Moment bounds for a dimer of corner-sharing t₂g ions with four electrons

The cluster has six orbitals and four electrons, with model parameters in eV:
- ions A and B: orbitals xz, yz and xy at ε = 0, with yz and xy raised by 0.5; U = 5, J = 0.8
Each atom has Σ εᵢnᵢ + U Σ nᵢ↑nᵢ↓, plus Kanamori's (U − 5J/2)nᵢnⱼ − 2J Sᵢ·Sⱼ + J(c†ᵢ↑c†ᵢ↓cⱼ↓cⱼ↑ + h.c.) for each pair of its orbitals. The hopping −t Σσ (c†ᵢσ cⱼσ + h.c.) has t = 0.2 for A(xz)–B(xz) and A(yz)–B(yz).

E(S) is this finite model's lowest energy with total spin S, measured from 6.2 eV, the rounded minimum without hopping. Do high-degree operators on single atoms or bilinears between atoms give the better lower bound?

Bounds are rounded outwards (lower ones down, upper ones up, after a tiny safety margin that can shift even round values). Gaps and percentages come from the printed numbers, and those marked ≤ are rounded up.

Writing n(s) for n electrons with spin s, the interacting atoms have these lowest energies at and near their fillings:
- A and B: 1(1/2) at 0; 2(0) at 4.454; 2(1) at 3.1; 3(1/2) at 11.057; 3(3/2) at 8.8

Without hopping, a lowest state has 2(1) on A and 2(1) on B, at 3.1 + 3.1. With it, numerical eigenvectors give E(0) ≤ −0.04235, E(1) ≤ −0.02794 and E(2) ≤ −0.01529. For certified lower bounds we minimize ⟨H⟩ over symmetric moments that make ⟨X†Y⟩ positive semidefinite for X and Y in one list for the whole cluster, in a state annihilated by Σnᵢ − 4, by the total Sᶻ − S and S⁺, and by operators that lead to an impossible sector. The list always has 1, c, c† and the bilinears within each atom.

One route adds the bilinears between atoms, which gives the D, Q and G conditions. The other makes each interacting atom's density matrix positive, and adds the spin-½ parts of its cubic operators c†cc and quintic ones c†c†ccc, with adjoints, in which just one orbital, a hopping one, appears an odd number of times. For example, with A's orbitals numbered in order, the commutator of c₁↑ with that atom's energy is 5n₁↓c₁↑ + 2.6n₂↑c₁↑ + 3.4n₂↓c₁↑ − 0.8S⁻₂c₁↓ + 0.8c†₁↓c₂↓c₂↑ + 2.6n₃↑c₁↑ + 3.4n₃↓c₁↑ − 0.8S⁻₃c₁↓ + 0.8c†₁↓c₃↓c₃↑. Spin dressing adds Sᶻc↑ + S⁻c↓, with an ion's spin and another atom's hopping electron.

constraints | moments for each S | seconds | E(0) ≥ | E(1) ≥ | E(2) ≥ | gap/|E(0)|
atomic density matrices | 70, 138, 138 | 0.4 | −0.801 | −0.507 | −0.201 | 1791%
those + cubic | 140, 278, 278 | 1.0 | −0.0689 | −0.0552 | −0.01530 | 63%
those + cubic + quintic | 824, 1646, 1646 | 74 | −0.04268 | −0.0370 | −0.01530 | 0.78%
DQG | 55, 114, 114 | 0.4 | −0.0529 | −0.02875 | −0.01530 | 25%
DQG + atomic density matrices | 84, 174, 174 | 0.5 | −0.0529 | −0.02868 | −0.01530 | 25%
both routes | 824, 1654, 1654 | 72 | −0.04267 | −0.02809 | −0.01530 | 0.76%
both + spin dressing | 887, 1807, 1807 | 88 | −0.04240 | −0.02804 | −0.01530 | 0.12%

For the singlet, which hopping takes down to −0.0424 eV, the atomic route ends within 0.33 meV, while DQG leaves 10.55 meV. The trial states put the triplet 14.41 meV above the singlet, and the table proves at least 14.31 meV. These are some uncertified optimal moments for S = 0, each rounded on its own, where a hop is Σσ (c†c + h.c.).

mean of | first row | with cubic | DQG | last row | trial state, symmetrized
electrons in A(xz) | 1.000 | 0.996 | 1.000 | 1.000 | 1.000
electrons in A(yz) | 1.000 | 0.772 | 0.970 | 1.000 | 1.000
electrons in A(xy) | 0.000 | 0.231 | 0.030 | 0.0002 | 0.0001
spin squared on A | 2.000 | 1.985 | 1.985 | 1.990 | 1.990
hop A(xz)–B(xz) | 2.000 | 0.304 | 0.266 | 0.213 | 0.213
hop A(yz)–B(yz) | 2.000 | 0.375 | 0.259 | 0.213 | 0.213
spin product of A and B | −2.000 | −1.985 | −1.985 | −1.990 | −1.990

Scaling every hopping changes the comparison as follows, leaving out rows with a trial energy above −0.005 eV.

S | factor | E(S) ≤ | with cubic | gap | DQG | gap
0 | 0.5 | −0.0105 | −0.0174 | 66% | −0.0134 | 28%
0 | 2 | −0.1718 | −0.2653 | 54% | −0.2078 | 21%
0 | 4 | −0.7101 | −0.957 | 35% | −0.7944 | 12%
1 | 0.5 | −0.00701 | −0.0139 | 98% | −0.00718 | 2.4%
1 | 2 | −0.1101 | −0.220 | 100% | −0.1173 | 6.5%
1 | 4 | −0.4516 | −0.849 | 88% | −0.5196 | 15%
2 | 2 | −0.060147 | −0.060148 | ≤0.01% | −0.060148 | ≤0.01%
2 | 4 | −0.26155 | −0.3148 | 20% | −0.26156 | ≤0.01%